Error bounds on the inverse-distance sum at H in cis-diphosphene

cis-Diphosphene, HPPH, is a chain H–P–P–H with dihedral angle τ (0° is cis), with its middle bond along z, lying in the yz plane when planar. It has P–H = 1.43 Å, P–P = 2.05 Å, ∠HPP = 100° and τ = 0°. Ĥ is the Coulomb Hamiltonian of 10 electrons (22 more are frozen) in 9 orbitals: 5b₂² 6a₁² 6b₂² 7a₁² 2b₁² of Hartree–Fock (RHF) in cc-pVDZ, and the 4 virtual combinations closest to the STO-3G space. Its rounded integrals define a finite-basis problem, not the continuum one. Energies are in mEh, with totals counted from E(RHF) = −682.607 Eh. The Fock levels are 5b₂ −715 (70% on P), 6a₁ −546 (60% on P), 6b₂ −400 (72% on P), 7a₁ −394 (100% on P), 2b₁ −350 (100% on P), 2a₂ 104 (100% on P), 8a₁ 365 (52% on P), 7b₂ 373 (99% on P) and 8b₂ 484 (59% on P). Percentages are uncertified weights of orbitals on sets of like atoms and, below, of vectors in excitations i → a of the RHF determinant (only the largest are listed).

ψ is the lowest of 1402 ¹A₁ states (in C₂v), and A is the inverse-distance sum at H, Σ1/r over the active electrons, with r measured from the H nucleus, averaged over the 2 such atoms (in a₀⁻¹). Operators are projected on these states. Enclose ⟨A⟩ in ψ from the means E, a and standard deviations σ, Δ of Ĥ, A in trial states φ: configuration interaction truncated by excitation rank. A sharp floor under the second level may be used. Bounds are rounded outwards. Widths are taken from the printed bounds; other table entries, intermediate steps and diagnostics use unrounded values.

As an exception, ratios quoted in the text come from the printed numbers. Bounds on sin θ and the margin after ± are rounded up, and the worst-case cos θ down.

The one-electron matrix of A has the rounded eigenvalues 0.209, 0.249, 0.251, 0.26, 0.267, 0.294, 0.36, 0.676, 0.731. Filling the unrounded ones from either end with 5 pairs gives A₋ = 2.47 ≤ A ≤ A₊ = 4.66. Shell by shell, RHF gives 2×0.4135 (5b₂) + 2×0.4361 (6a₁) + 2×0.3637 (6b₂) + 2×0.2509 (7a₁) + 2×0.2509 (2b₁) ≈ 3.430. The determinant's Δ² = 2×0.186² (6a₁ → 8a₁) + 2×0.162² (6b₂ → 8b₂) + 2×0.109² (5b₂ → 8b₂) + 2×0.0274² (6b₂ → 7b₂) + … ≈ 0.385², and its σ² = 280² is 15% 7a₁ 2b₁ → 2a₂ 7b₂, 13% 2b₁² → 2a₂² and 11% 6a₁ 6b₂ → 8a₁ 8b₂. The second ¹A₁ level (63% 7a₁² → 2a₂²), rounded down, is β = 352. A verified Cholesky factorization of Ĥ − β plus a rank-one term proves that only ψ lies below it (this step needs the whole matrix, and is not timed below).

Write ψ = φ cos θ + χ sin θ, with χ ⊥ φ. Any admixture of levels above β adds to the spread of φ's energy, so (Temple, Eckart) tan θ ≤ σ/(β − E), which for CISD is 87.28/(352 + 69.6): at worst, sin θ = 0.2028 and cos θ = 0.9792. If B ⪰ 0 has mean b in φ, Cauchy–Schwarz gives ⟨B⟩ ≥ ⟨ψ|B|φ⟩²/b ≥ (b cos θ − Δ sin θ)²/b for a positive bracket (Weinhold). Here a = 3.434 and Δ = 0.3456. For B = A − 2.47 the bracket is 0.964×0.9792 − 0.3456×0.2028 = 0.874, so ⟨A⟩ ≥ 2.47 + 0.874²/0.964 ≈ 3.26. For B = 4.66 − A the bracket is 1.226×0.9792 − 0.3456×0.2028 = 1.130, so ⟨A⟩ ≤ 4.66 − 1.130²/1.226 ≈ 3.62. Without Δ, the bound a ± (A₊ − A₋) sin θ = 3.434 ± 0.445 is 2.5 times as wide.

The same steps for each trial state, with the milliseconds taken to find it, give:
φ | dimension | ms | E | σ | a | Δ | sin θ ≤ | lower | upper
RHF | 1 | <0.1 | 0.0 | 280 | 3.430 | 0.385 | 0.624 | 2.74 | 4.24
CISD | 72 | 0.5 | −69.6 | 87.3 | 3.434 | 0.346 | 0.203 | 3.26 | 3.62
CISDT | 286 | 4 | −70.1 | 81.3 | 3.436 | 0.345 | 0.190 | 3.27 | 3.61
CISDTQ | 734 | 41 | −73.5 | 15.5 | 3.436 | 0.341 | 0.0366 | 3.410 | 3.463
CISDTQ5 | 1138 | 160 | −73.5 | 12.4 | 3.437 | 0.341 | 0.0291 | 3.415 | 3.458
CISDTQ56 | 1351 | 260 | −73.6 | 1.36 | 3.4365 | 0.341 | 0.00321 | 3.4343 | 3.4388

The RHF value, 3.43024, is first excluded by CISDTQ56, and that proves that correlation in this space raises ⟨A⟩ by 0.0040 to 0.0086 a₀⁻¹. The width at CISDTQ56 is 71% of 0.00631, the distance from RHF's 3.43024 to the uncertified true 3.43655.

Diagonalization (uncertified) gives E₀ = −73.57 and ⟨A⟩ = 3.43655, and locates the slack. For some of the trial states, the table compares the bound on sin θ that an exact E₀ would allow with the true value, and then shows what the error χ is made of and how much it changes ⟨A⟩:
φ | E − E₀ | Eckart's √((E − E₀)/(β − E₀)) | true sin θ | χ | cosine of χ and (A − a)φ | linear term, sin 2θ ⟨χ, Aφ⟩ | ⟨A⟩ − a
CISD | 4.0 | 0.097 | 0.050 | 74% quadruples | 0.070 | 0.0024 | 0.0026
CISDT | 3.4 | 0.090 | 0.046 | 88% quadruples | 0.0085 | 0.00027 | 0.00048
CISDTQ | 0.085 | 0.015 | 0.0057 | 55% 6-fold excitations | 0.037 | 0.00014 | 0.00015
CISDTQ5 | 0.052 | 0.012 | 0.0043 | 96% 6-fold excitations | 0.0019 | 5.7×10⁻⁶ | 9.0×10⁻⁶
CISDTQ56 | 0.00048 | 0.0011 | 0.00035 | 55% 7-fold excitations | 0.0054 | 1.3×10⁻⁶ | 1.3×10⁻⁶

At CISDT, the bound on sin θ is 4.1 times the truth: it allows for an error only 426 above E₀, while the root-mean-square excitation is 1780. For CISDT, (A − a)φ is 92% singles and χ mainly quadruples, and taking the two as parallel overstates the linear term 120-fold.

With CISDTQ56's sin θ ≤ 0.00321, other observables are bounded too:
observable | range | RHF | a | Δ | lower | upper
spatial extent, Σr² over the 10 active electrons, about the centre of nuclear charge (in a₀²) | [74.6, 124.9] | 107.54 | 107.19 | 7.73 | 107.14 | 107.25
quadrupole moment Θ_xx, ½Σq(3x² − r²) over all charges q, about the centre of nuclear charge (in ea₀²) | [−18.9, 19.9] | 0.108 | 0.117 | 4.36 | 0.088 | 0.145

Varying P–P, with new orbitals, CISDTQ56 gives:
P–P | β − E | σ | sin θ ≤ | range | a | Δ | lower | upper
1.80 Å | 438 | 0.910 | 0.00208 | [2.53, 4.78] | 3.5451 | 0.343 | 3.5436 | 3.5466
2.05 Å | 426 | 1.36 | 0.00321 | [2.47, 4.66] | 3.4365 | 0.341 | 3.4343 | 3.4388
2.40 Å | 312 | 2.33 | 0.00746 | [2.38, 4.5] | 3.301 | 0.339 | 3.295 | 3.306
2.80 Å | 217 | 3.76 | 0.0174 | [2.3, 4.36] | 3.177 | 0.337 | 3.164 | 3.189
3.30 Å | 149 | 5.59 | 0.0375 | [2.21, 4.23] | 3.064 | 0.335 | 3.037 | 3.091

So ⟨A⟩ falls at each step from 1.80 Å to 3.30 Å.